Bound states of a network with eight attractive vertices and four leads

The wires are AB, CD, EF, EL, FI, GH, IL, JM, KL of length 1; BC, BE, DG, HJ, IK of length 2. Half-infinite leads start at C, D (two of them) and F. A continuous ψ has the energy ∫ψ′² + Σαψ(vertex)², with α = −2 at A, C, D, E, G, H, J and K; α = 0 at B, F, I, L and M. Count the levels λ = −κ² below the continuum, and bound them.

Bounds on λ and κ are rounded outwards (lower ones down, upper ones up), and for the supersolution κ coth κℓ is rounded down and κ/sinh κℓ up. Percentages and factors come from the printed bounds, and are rounded up.

For given vertex values, named after the vertices, the least energy is approached with ψ linear on the wires and nearly constant on the leads:

−A² + 2B² − C²/2 − D²/2 + E²/2 + 2F² − G²/2 − H²/2 + 5I²/2 − J²/2 − K²/2 + 3L² + M² − 2AB − BC − BE − 2CD − DG − 2EF − 2EL − 2FI − 2GH − HJ − IK − 2IL − 2JM − 2KL
= −(A + B)² + (M − J)² − (3/2)(J + H/3)² − (1/3)(H + 3G)² + (5/2)(G − D/5)² − (3/5)(D + 5C/3)² + (7/6)(C − 3B/7)² + (39/14)(B − 7E/39)² + (16/39)(E − 39F/16 − 39L/16)² − (7/16)(F + 16I/7 + 39L/7)² + (67/14)(I − 7K/67 + 64L/67)² − (37/67)(K + 35L/37)² + (380/37)L².

With six negative squares, there are exactly six negative levels.

Cutting every wire at its midpoint lowers all levels, and forcing ψ = 0 at a vertex's neighbours raises the lowest. Either way, each attractive vertex is left at the centre of a star, whose κ solves one equation.

vertex | cut star | pinned star
A | κ[tanh(κ/2)] = 2, κ ≤ 2.4 | κ[coth(κ)] = 2, κ ≥ 1.91
C | κ[1 + tanh(κ/2) + tanh(κ)] = 2, κ ≤ 0.926 | κ[1 + coth(κ) + coth(2κ)] = 2, κ ≥ 0.368
D | κ[2 + tanh(κ/2) + tanh(κ)] = 2, κ ≤ 0.685 | κ[2 + coth(κ) + coth(2κ)] = 2, κ ≥ 0.224
E | κ[2 tanh(κ/2) + tanh(κ)] = 2, κ ≤ 1.107 | unbound: Σ1/ℓ = 5/2 ≥ 2
G, H, J, K | κ[tanh(κ/2) + tanh(κ)] = 2, κ ≤ 1.362 | κ[coth(κ) + coth(2κ)] = 2, κ ≥ 0.742

So −5.76 ≤ λ₁ ≤ −3.64.

For given vertex values, the least energy plus κ²∫ψ² is a quadratic form. Its matrix Q has the diagonal α + κ×(leads) + Σκ coth κℓ and the off-diagonals −κ/sinh κℓ. At κ = 1.98, (κ coth κℓ, κ/sinh κℓ) is (2.056, 0.558) for ℓ = 1; (1.981, 0.076) for ℓ = 2. Rounded down and applied to (20, 2, 1, 1, 1, 1, 1, 1, 1, 1, 1, 1, 1), Q gives

A: 0.056×20 − 0.558×2 = 0.004
B: 6.018×2 − 0.558×20 − 0.076×(1 + 1) = 0.724
C: 4.017×1 − 0.076×2 − 0.558×1 = 3.307
D: 5.997×1 − 0.558×1 − 0.076×1 = 5.363
E: 4.093×1 − 0.076×2 − 0.558×(1 + 1) = 2.825
F: 6.092×1 − 0.558×(1 + 1) = 4.976
G: 2.037×1 − 0.076×1 − 0.558×1 = 1.403
H: 2.037×1 − 0.558×1 − 0.076×1 = 1.403
I: 6.093×1 − 0.558×(1 + 1) − 0.076×1 = 4.901
J: 2.037×1 − 0.076×1 − 0.558×1 = 1.403
K: 2.037×1 − 0.076×1 − 0.558×1 = 1.403
L: 6.168×1 − 0.558×(1 + 1 + 1) = 4.494
M: 2.056×1 − 0.558×1 = 1.498

Such a positive vector with no negative row (a supersolution) makes Q positive semidefinite, so λ₁ ≥ −3.9204. In general Q has one negative pivot for each level below −κ². Take the pivots from A to M.

At κ = 1.975 they are 0.053, 0.062, 3.91, 5.90, 3.99, 6.00, 2.03, 1.88, 6.03, 2.03, 2.03, 5.87, 1.90, and at 1.974 the negative one is B's −0.049, so −3.9007 ≤ λ₁ ≤ −3.8966.
At κ = 1.297 they are −0.494, 5.32, 2.11, 3.13, 2.32, 4.06, 0.806, 0.089, 4.18, 0.393, 0.809, 3.29, 0.012, and at 1.296 the negative ones are A's −0.49 and M's −0.077, so −1.6823 ≤ λ₂ ≤ −1.6796.
At κ = 1.07 they are −0.645, 4.63, 1.51, 2.14, 1.80, 3.40, 0.425, −1.17, 3.61, 0.511, 0.437, 1.56, 0.00083, and at 1.069 the negative ones are A's −0.65, H's −1.2 and M's −0.0055, so −1.1449 ≤ λ₃ ≤ −1.1427.
At κ = 0.974 they are −0.702, 4.37, 1.27, 1.68, 1.59, 3.11, 0.264, −2.47, 3.37, 0.345, 0.288, 0.0076, −0.836, and at 0.973 the negative ones are A's −0.70, H's −2.5, L's −0.015 and M's −0.85, so −0.9487 ≤ λ₄ ≤ −0.9467.
At κ = 0.703 they are −0.840, 3.76, 0.620, −0.014, 1.28, 2.36, 7.65, −0.159, 2.75, 0.795, −0.097, 14.1, 0.087, and at 0.702 the negative ones are A's −0.84, D's −0.023, H's −0.22, K's −0.098 and M's −0.34, so −0.4943 ≤ λ₅ ≤ −0.4928.
At κ = 0.36 they are −0.957, 3.21, −0.079, 12.4, 0.605, 0.862, −0.395, 2.05, 1.56, −0.477, −0.509, 0.044, 2.12, and at 0.359 the negative ones are A's −0.96, C's −0.081, G's −0.40, J's −0.48, K's −0.51 and L's −0.016, so −0.12960 ≤ λ₆ ≤ −0.12888.

Against those upper bounds, κ² of the deepest cut stars overstates the binding energies by at most 48%, 11%, 63%, 96%, a factor of 3.8 and a factor of 9.6, and the supersolution, with κ set just above the numerical ground state's, overstates the first by at most 0.62%.